The monomer–dimer gas on a three-dimensional net with coordination 6 and 7

The infinite net has sites A, B and C in each cell (r₁,r₂,r₃). The bonds are A–A(1,0,0), A–B, A–B(1,0,0), A–B(0,1,0), A–C(0,0,−1), A–C(1,0,−1), B–C, B–C(0,−1,0), B–C(−1,−1,0), C–C(1,0,0) and their translates, where a bare letter means cell 0. Dimers cover bonds, no two sharing a site, with activity z = 1. Bound the pressure p = lim (ln Z)/N per site.

Bounds are rounded outwards (lower ones down, upper ones up). Gaps and percentages come from the printed numbers.

By Heilmann–Lieb the matching polynomial's roots are real, with squares x ≤ 4(7 − 1) = 24. So p is the mean of g(x) = ½ ln(1 + x), whose derivatives alternate in sign. By Godsil, ⟨xᵏ⟩ counts closed walks of length 2k on the tree of self-avoiding paths.

From A or C, the paths of 1, 2, … steps number 7, 39, 212, 1156, 6220, and the closed walks of 2, 4, … steps 7, 7² + 4×6 + 3×5 = 88, 7³ + 2×7×39 + 4×6² + 3×5² + 212 = 1320, then 21618 and 373356.
From B, the paths of 1, 2, … steps number 6, 36, 200, 1068, 5768, and the closed walks of 2, 4, … steps 6, 6² + 6×6 = 72, 6³ + 2×6×36 + 6×6² + 200 = 1064, then 17356 and 299768.
With four rings of 3 bonds per cell, the mean first departs from that on the tree of all non-reversing paths at k = 3: 3728/3 − 6×4/3 = 3704/3.

For k = 0, 1, …, the moments mₖ = ⟨xᵏ⟩ begin 1, 20/3, 248/3, 3704/3, 60592/3, 1046480/3, 18739700/3, 344390920/3. The means of (24 − x)xᵏ begin 52/3, 232/3, 2248/3, 28304/3, 407728/3, 6375820/3.

A Gauss, Radau or Lobatto rule replaces the spectrum by a few weighted nodes with the same moments up to order K, fixing none, one or both ends of x's range as nodes. The others are the roots of a polynomial that is orthogonal under the weight which vanishes at those ends. The rule integrates a Hermite interpolant of g, whose remainder has one sign, so rules with a node at 0 give lower bounds and the others upper bounds.
K = 1: Lobatto gives (13/18) g(0) + (5/18) g(24), so p ≥ 0.447.
   Gauss gives g(20/3), so p ≤ 1.019.
K = 2: Radau gives (43/93) g(0) + (50/93) g(62/5), so p ≥ 0.697.
   Radau gives (338/381) g(58/13) + (43/381) g(24) ≈ 0.753 + 0.182, so p ≤ 0.935.
K = 3: Lobatto gives (219/562) g(0) + 0.5577 g(281/29) + (131/2490) g(24) ≈ 0 + 0.6607 + 0.0847, so p ≥ 0.745.
   Gauss, from the roots of 43x² − 769x + 1572, gives 0.6727 g(2.354) + 0.3273 g(15.53) ≈ 0.4070 + 0.4591, so p ≤ 0.867.
K = 4: Radau, from the roots of 393x² − 9164x + 40850, gives 0.29975 g(0) + 0.48252 g(6.003) + 0.217733 g(17.3149) ≈ 0 + 0.4696 + 0.3166, so p ≥ 0.786.
   Radau, from the roots of 1971x² − 29696x + 47282, gives 0.60016 g(1.810) + 0.37378 g(13.26) + 0.026059 g(24) ≈ 0.310 + 0.497 + 0.042, so p ≤ 0.849.
K = 5: Lobatto, from the roots of 23641x² − 483836x + 1804002, gives 0.2672 g(0) + 0.4550 g(4.903) + 0.2645 g(15.56) + 0.01333 g(24) ≈ 0 + 0.404 + 0.371 + 0.021, so p ≥ 0.796.
   Gauss, from the roots of 18367x³ − 528260x² + 3697102x − 3654976, gives 0.490810 g(1.17912) + 0.35552 g(9.1622) + 0.15367 g(18.420) ≈ 0.1912 + 0.4122 + 0.2279, so p ≤ 0.832.
K = 6: Radau, from the roots of 1827488x³ − 62485645x² + 599278268x − 1395266714, gives 0.2216 g(0) + 0.39426 g(3.4348) + 0.2709 g(11.61) + 0.1132 g(19.15) ≈ 0 + 0.2936 + 0.3433 + 0.1700, so p ≥ 0.806.
   Radau, from the roots of 3470312x³ − 89856013x² + 548555600x − 451774862, gives 0.4486 g(0.9727) + 0.3500 g(7.832) + 0.19447 g(17.088) + 0.006925 g(24) ≈ 0.1524 + 0.3812 + 0.2815 + 0.0111, so p ≤ 0.827.

Gaps are relative to the last row's midpoint, p ≈ 0.816, and K = 9 is skipped.
K | p ≥ | p ≤ | gap/p
6 | 0.806 | 0.827 | 2.6%
7 | 0.809 | 0.821 | 1.5%
8 | 0.8129 | 0.8195 | 0.81%
10 | 0.8149 | 0.8172 | 0.28%
These rules and 10 exact moments took 2 s. The Mayer series begins 10/3 − 62/3 + 1852/9 − 7574/3 ≈ −2336, with growing terms. At K = 8, knowing only x ≤ 48 gives p ≤ 0.8204, and having no ceiling p ≤ 0.8210, which multiply the gap by 1.1 and 1.2.

The covered share of the sites is ρ = ⟨zx/(1 + zx)⟩. Its derivatives in x alternate too, and the rules without the top node are Padé approximants. These are the first few.
ρ ≤ 20z/(3 + 20z) ≤ 0.8696
ρ ≥ 100z/(15 + 186z) ≥ 0.4975
ρ ≤ (860z + 4716z²)/(129 + 2307z + 4716z²) ≤ 0.7797
ρ ≥ (7860z + 85816z²)/(1179 + 27492z + 122550z²) ≥ 0.6194
ρ ≤ (367340z + 6010184z² + 10964928z³)/(55101 + 1584780z + 11091306z² + 10964928z³) ≤ 0.7319
K = 10 gives 0.686 ≤ ρ ≤ 0.698. The Bethe approximation, which ignores rings, gives p ≈ 0.8175, and that lies 0.037% of p above the upper bound.